Order of two Bloch levels at A in a hexagonal lattice with space group P622

A particle in the infinite continuum has H = −∇² + V, with

V = 0.4 C₁ − 0.3 C₂
C₁ = [cos x + cos y + cos(x − y)] cos z
C₂ = [cos(3x − 2y) − cos(3x − y) − cos(2x − 3y) + cos(2x + y) + cos(x − 3y) − cos(x + 2y)] sin z

The coordinates are the phases bᵢ·r of the cell's reciprocal basis, so ∇² = ∂x² + ∂x∂y + ∂y² + 1.5∂z², with energies in units of ħ²b₁²/2m. Reciprocal vectors G = (h, j, l) have integer entries, and |G|² = h² + hj + j² + 1.5l².

At Bloch vector k = (0, 0, 1/2), sector A is odd under (x, y, z) → (−x, −x + y, −z) and (−x + y, y, −z). Sector B is even under (−x, −x + y, −z) and (−y, −x, −z). Bound their lowest levels, E_A and E_B, and Δ = E_B − E_A.

Bounds are rounded outwards (lower ones down, upper ones up), and each term in a sum's upper bound is rounded up. Percentages and bounds on Δ come from the printed numbers.

Term by term V ≥ −(0.4×3 + 0.3×6) = −3, and subdividing the cell proves V ≥ v = −1.21.

Sector A has symmetrized waves of kinetic energy 0.375, 1.375, 3.375, …, of which five are needed.

function | kinetic energy t | mean square
f₁ = sin(z/2) | 0.375 | 1/2
f₂ = [cos x + cos y + cos(x − y)] sin(z/2) | 1.375 | 3/4
f₃ = [cos x + cos y + cos(x − y)] sin(3z/2) | 4.375 | 3/4
f₄ = [cos(3x − 2y) − cos(3x − y) − cos(2x − 3y) + cos(2x + y) + cos(x − 3y) − cos(x + 2y)] cos(z/2) | 7.375 | 3/2
f₅ = [cos(3x − 2y) − cos(3x − y) − cos(2x − 3y) + cos(2x + y) + cos(x − 3y) − cos(x + 2y)] cos(3z/2) | 10.375 | 3/2

C₁f₁ = −(1/2) f₂ + (1/2) f₃
C₂f₁ = (1/2) f₄ − (1/2) f₅
Vf₁ = −0.2 f₂ + 0.2 f₃ − 0.15 f₄ + 0.15 f₅

So f₁ has energy θ = 0.375, and squared couplings (after normalization) w₂ = 0.2²×(3/2) = 0.06, w₃ = 0.2²×(3/2) = 0.06, w₄ = 0.15²×3 = 0.0675 and w₅ = 0.15²×3 = 0.0675. W = V − v is nonnegative with mean 1.21 in f₁, so Cauchy–Schwarz gives W ≥ |Wf₁⟩⟨Wf₁|/⟨f₁, Wf₁⟩ (Aronszajn). This rank-one term lifts the lowest level of −∇² + v from −0.835 to at least E, for any E between that and the next level, 0.165, at which Σ w/(t + v − E) ≤ 1.21²/(E + 0.835) − 1.21. At E = 0.02 the left side is 0.06/0.145 + 0.06/3.145 + 0.0675/6.145 + 0.0675/9.145 ≤ 0.414 + 0.020 + 0.011 + 0.008 = 0.453 and the right is at least 0.502, so E_A ≥ 0.02. V averages −0.2 in f₂, so f₁ + u f₂ has energy (0.375 − 0.6 u + 1.7625 u²)/(1 + 1.5 u²), and u = 0.23 gives E_A ≤ 0.31.

Sector B starts at t = 0.375, 1.375, 3.375, …, of which five are needed.

function | t | mean square
g₁ = cos(z/2) | 0.375 | 1/2
g₂ = [cos x + cos y + cos(x − y)] cos(z/2) | 1.375 | 3/4
g₃ = [cos x + cos y + cos(x − y)] cos(3z/2) | 4.375 | 3/4
g₄ = [cos(3x − 2y) − cos(3x − y) − cos(2x − 3y) + cos(2x + y) + cos(x − 3y) − cos(x + 2y)] sin(z/2) | 7.375 | 3/2
g₅ = [cos(3x − 2y) − cos(3x − y) − cos(2x − 3y) + cos(2x + y) + cos(x − 3y) − cos(x + 2y)] sin(3z/2) | 10.375 | 3/2

C₁g₁ = (1/2) g₂ + (1/2) g₃
C₂g₁ = (1/2) g₄ + (1/2) g₅
Vg₁ = 0.2 g₂ + 0.2 g₃ − 0.15 g₄ − 0.15 g₅

Here θ = 0.375, and w₂ = 0.2²×(3/2) = 0.06, w₃ = 0.2²×(3/2) = 0.06, w₄ = 0.15²×3 = 0.0675 and w₅ = 0.15²×3 = 0.0675. Now W has mean 1.21, and E = 0.02 lies between −0.835 and 0.165. The sum is 0.06/0.145 + 0.06/3.145 + 0.0675/6.145 + 0.0675/9.145 ≤ 0.414 + 0.020 + 0.011 + 0.008 = 0.453, against 1.21²/0.855 − 1.21 ≥ 0.502, so E_B ≥ 0.02. V averages 0.2 in g₂, so g₁ + u g₂ has energy (0.375 + 0.6 u + 2.3625 u²)/(1 + 1.5 u²), and u = −0.16 gives E_B ≤ 0.33.

So far −0.29 ≤ Δ ≤ 0.31, which leaves the order open. Now let P project on a sector's n functions of least kinetic energy, listed above or not. Ritz's upper bound ignores the rest. Schur's lower bound keeps the couplings to them, but lowers V to −1.21 among them. Aronszajn's lowers W = V + 1.21 ≥ 0 to WP(PWP)⁻¹PW, and also bounds the second level, which Temple's inequality needs.

sector | n | Ritz (upper) | Schur | Aronszajn | Temple | (upper − best lower)/splitting | time
A | 1 | 0.38 | −0.01 | 0.03 | −1.42 | 1250% | 4 ms
A | 4 | 0.304 | 0.259 | 0.261 | 0.087 | 154% | 5 ms
A | 10 | 0.2742 | 0.2688 | 0.2688 | 0.2209 | 19% | 5 ms
A | 22 | 0.269522 | 0.269444 | 0.269445 | 0.268137 | 0.27% | 7 ms
A | 50 | 0.2694528 | 0.2694504 | 0.2694504 | 0.2693757 | 0.0086% | 13 ms
A | 112 | 0.26945050 | 0.26945049 | 0.26945049 | 0.26945041 | 3.6×10⁻⁵% | 34 ms
B | 1 | 0.38 | −0.01 | 0.03 | −1.42 | 1250% | 4 ms
B | 4 | 0.326 | 0.289 | 0.290 | 0.165 | 129% | 11 ms
B | 10 | 0.3052 | 0.2964 | 0.2965 | 0.2418 | 31% | 5 ms
B | 22 | 0.297528 | 0.297450 | 0.297451 | 0.296485 | 0.27% | 6 ms
B | 50 | 0.2974593 | 0.2974558 | 0.2974558 | 0.2973786 | 0.012% | 11 ms
B | 112 | 0.29745596 | 0.29745595 | 0.29745595 | 0.29745588 | 3.6×10⁻⁵% | 30 ms

Hence 0.02800545 ≤ Δ ≤ 0.02800547, and A is lower. Among all the levels at this k (uncertified), E_A is band 1 and E_B is band 2.

First-order perturbation theory gives Δ = 0, missing the splitting. Second order gives 0.375 − 0.06/1 − 0.06/4 − 0.0675/7 − 0.0675/10 ≈ 0.2836 for A, which is provably too high, by about 51% of |Δ|. For B it gives 0.375 − 0.06/1 − 0.06/4 − 0.0675/7 − 0.0675/10 ≈ 0.2836, which is provably too low, by about 49% of |Δ|.

Against E_A ≈ 0.269450, at n = 10 the Ritz value, 0.274136, is 0.004686 too high and the Schur bound, 0.268831, is 0.000619 too low. The omitted part of the state has mean kinetic energy 10 and mean potential −0.05 (uncertified), where the bound assumes −1.21. Giving every omitted function the least of their kinetic energies, 9.375, makes the Schur bound 0.268085, which multiplies its error by 2.2. Using the floor −3 instead makes the Schur bound 0.267499, which multiplies its error by 3.2.